Weighted clusters for the spin-1/2 Heisenberg model in a field on a six-coordinated tetragonal net, J = (1, 1, 0.2), h = 1

Spins 1/2 sit on an infinite six-coordinated tetragonal net. Its 3D cell has eight sites (A1 to A8), and A7(0,0,−1) is A7 shifted by (0,0,−1) cells. Each cell's 24 bonds form three symmetry classes:
class 1, J₁ = 1: A1–A2, A1–A3, A2–A7(0,0,−1), A3–A7, A4–A6(0,−1,−1), A4–A8(−1,0,1), A5–A6(1,0,0), A5–A8(0,1,1) (making chains)
class 2, J₂ = 1: A1–A6, A1–A6(0,0,−1), A2–A4, A2–A4(0,0,−1), A3–A5, A3–A5(0,0,−1), A7–A8, A7–A8(0,0,1) (making chains)
class 3, J₃ = 0.2: A1–A4, A1–A4(0,1,0), A2–A8, A2–A8(−1,0,0), A3–A6, A3–A6(1,0,−1), A5–A7, A5–A7(0,1,1) (making chains)
H = Σ J Sᵢ·Sⱼ − h Σ Sᶻᵢ counts each bond once, with h = 1 and ħ = 1. Bound the ground-state energy per site, e.

Bounds are rounded outwards (lower ones down, upper ones up), and a tiny safety margin can shift even round values. Unless stated otherwise, gaps and percentages come from the printed numbers.

Let c₁, c₂, c₃ be the means of ⟨S·S⟩ over each class and m that of ⟨Sᶻ⟩ over the sites. Then e = c₁ + c₂ + 0.2 c₃ − m. Let each bond take the field (5/22)|J| from each end. One bond splits by its total Sᶻ, with levels −0.75, 0.25, 1/44, 21/44 in classes 1 and 2; −0.15, 0.05, 1/220, 21/220 in class 3. Term by term, e ≥ −2 × 0.75 − 0.15 = −1.6500.

Any state bounds e from above. These repeat a unit along the given cell vectors, perhaps with commuting or disjoint gates on top, so that interval arithmetic can evaluate them on the infinite lattice.
optimized unit | repeated by | e ≤
eight unentangled spins | (1,0,0) (0,1,0) (0,0,1) | −0.5125 + 10⁻⁶
eight spins with 24 commuting gates exp(−iθSᶻSᶻ), one a bond, in local axes | (1,0,0) (0,1,0) (0,0,1) | −0.6441
one 16-site cluster | (1,0,0) (0,1,0) (0,0,2) | −0.6039
one 16-site and one 8-site cluster joined by six 4-site gates | (1,0,0) (1,−1,−3) (0,1,0) | −0.6509

For Anderson's cluster bound, spread one cell's total couplings, 8 for c₁, 8 for c₂, 1.6 for c₃ and −8 for m, over the matching terms in a cluster, to make an operator W. Averaged over its symmetry copies, ⟨W⟩ = 8e in the ground state, so e ≥ λ/8 for its lowest eigenvalue λ. The weights can be tuned, and other terms added with weights that cancel over equivalent places, since neither changes that average. These are six of 50 clusters tried with tuned weights, each the best trade-off of bound and simplicity in its size range, except V, picked as a weaker contrast:
I, A1 with four of its six neighbours: A1, A3, A6, A2, A6(0,0,−1)
II, A1 with five of its six neighbours and one further site: A1, A3, A6, A6(0,0,−1), A4(0,1,0), A2, A7(0,0,−1)
III, A1 with its six neighbours and two further sites: A1, A3, A6, A6(0,0,−1), A4(0,1,0), A2, A4, A5(0,0,−1), A7(0,0,−1)
IV, A1 with its six neighbours and five further sites: A1, A3, A6, A6(0,0,−1), A4(0,1,0), A2, A4, A5(0,0,−1), A7(0,0,−1), A3(0,0,−1), A1(0,0,−1), A4(0,0,−1)
V, a hexagon with six of its 18 neighbours: A1, A2, A8(−1,0,0), A7(−1,0,0), A3(−1,0,0), A6(0,0,−1), A4, A5(−1,0,0), A6, A8(−1,0,1), A4(0,1,0), A5(−1,−1,−1)
VI, A1 with its six neighbours and six further sites: A1, A3, A6, A6(0,0,−1), A4(0,1,0), A2, A4, A5(0,0,−1), A7(0,0,−1), A3(0,0,−1), A8, A1(0,0,−1), A4(0,0,−1)

The table has certified lower bounds on e, with the number of free weights in brackets. The gap is from a row's best bound to the best trial state's energy, relative to that energy's magnitude, 0.6509.
cluster | sites | bonds by class | equal weights | tuned weights | added pair terms | added three-site terms | gap | seconds
I | 5 | 2+2+1 | −1.0001 | −0.7501 (6) | −0.7501 (10) | none free | 15% | 0.1
II | 7 | 4+2+2 | −0.9099 | −0.7457 (11) | −0.7399 (25) | −0.7359 (33) | 13% | 0.5
III | 9 | 4+4+4 | −0.9248 | −0.7415 (17) | −0.7303 (51) | −0.7259 (107) | 12% | 7
IV | 12 | 6+7+6 | −0.8585 | −0.7266 (27) | −0.7100 (109) | not run | 9.1% | 29
V | 12 | 6+6+6 | −0.8817 | −0.8357 (11) | −0.8289 (37) | −0.8209 (85) | 26% | 8
VI | 13 | 6+8+7 | −0.8411 | −0.7235 (30) | not run | not run | 11% | 12
On IV, tuned weights close 64% of the gap from −0.8585 and added pair terms 8.0%. The 9 sites of III beat the 12 of V by 0.095.

Number the sites of II from 1 to 7. Each row's terms share its weight evenly.
for | terms | equal weight | mean in a ground state of that W | tuned weight
c₁ | 1–2 | 2 | −0.172 | 3.883
c₁ | 1–6 | 2 | −0.146 | 3.851
c₁ | 4–5 | 2 | −0.643 | 0.119
c₁ | 6–7 | 2 | −0.720 | 0.147
c₂ | 1–3 | 4 | −0.602 | 4.001
c₂ | 1–4 | 4 | −0.304 | 3.999
c₃ | 1–5 | 0.8 | 0.209 | −0.096
c₃ | 2–3 | 0.8 | 0.142 | 1.696
m | 1 | −8/7 | −0.095 | −4.609
m | 2 | −8/7 | 0.472 | −0.76
m | 3 | −8/7 | 0.115 | −0.793
m | 4 | −8/7 | 0.071 | −0.878
m | 5 | −8/7 | −0.066 | −0.057
m | 6 | −8/7 | 0.046 | −0.835
m | 7 | −8/7 | −0.043 | −0.068
Equal weights let c₁ be −0.720 on 6–7 but −0.146 on the equivalent 1–6. Tuning gives these two terms the weights 0.15 and 3.9, and both means become −0.345 in a mixture of the tuned W's lowest states. For total Sᶻ = −1/2, 1/2, 3/2, 5/2, 7/2, W's lowest levels are −5.8807, −5.9650, −5.9651, −5.8601, 0.4000, and no other sector goes below the least of them. With these rounded weights, interval Cholesky factorization proves W ≥ −5.9651, so e ≥ −0.7457.

That optimum still tells apart operators that the lattice makes equivalent. Added terms equalize the sets (a), (b) and (c) in turn, each the best of up to four tried, using five of the 14 further free weights.
set | added terms | mean just before its turn | weight
(a) | Sᶻ₁Sᶻ₅ | 0.050 | 0.563
(a) | Sᶻ₂Sᶻ₃ | −0.008 | −0.563
(b) | SˣSˣ + SʸSʸ on 1–2 | −0.256 | 1.116
(b) | SˣSˣ + SʸSʸ on 1–6 | −0.261 | −0.494
(b) | SˣSˣ + SʸSʸ on 4–5 | −0.275 | −0.516
(b) | SˣSˣ + SʸSʸ on 6–7 | −0.266 | −0.106
(c) | SˣSˣ + SʸSʸ on 1–7 | 0.162 | −0.404
(c) | SˣSˣ + SʸSʸ on 2–6 | 0.209 | 0.404
The 15 earlier weights are now 3.185, 4.086, 0.584, 0.145, 4.004, 3.996, −0.157, 1.757, −4.598, −0.636, −0.728, −0.974, −0.175, −0.802, −0.087. With this rounding, W ≥ −5.9221, so e ≥ −0.7403, a gain of 0.0054. With unrounded weights, the three steps bring 65%, 15% and 20% of the gain. The table's −0.7399 comes from a separate certificate, with all 25 free weights tuned to seven decimals.

The best lower bound is the table's entry for IV with added pair terms, whose certificate isn't printed. So −0.7100 ≤ e ≤ −0.6509, which is 0.1384 to 0.1975 below the unentangled state's −0.5125.
uncertified mean | optimum of cluster IV | best trial state | difference × coefficient in e
c₁ | −0.3286 | −0.3072 | 0.0214
c₂ | −0.3396 | −0.2877 | 0.0519
c₃ | 0.1823 | 0.1870 | 0.0009
m | 0.0782 | 0.0935 | −0.0153
The last column adds up to 0.0589, which differs from cluster IV's gap of 0.0591 owing to rounding.

Retuning cluster IV, without added terms, at other values of h gives these bounds, beside its uncertified means:
h | e ≥ | c₁ | c₂ | c₃ | m
0.25 | −0.6874 | −0.36 | −0.36 | 0.20 | 0.02
0.5 | −0.6950 | −0.35 | −0.36 | 0.20 | 0.04
0.75 | −0.7080 | −0.35 | −0.35 | 0.20 | 0.06
1.25 | −0.7499 | −0.32 | −0.33 | 0.20 | 0.11
1.5 | −0.7799 | −0.30 | −0.31 | 0.19 | 0.13
2 | −0.8592 | −0.26 | −0.28 | 0.19 | 0.18
Used as a trial state at another h, the original ground state has energy e + (−m)(h − 1), which can't be below that row's bound. Since e ≤ −0.6509, h = 2 gives m ≤ (−0.8592 + 0.6509)/(−1) ≤ 0.209 and h = 0.25 gives m ≥ (−0.6874 + 0.6509)/0.75 ≥ −0.049.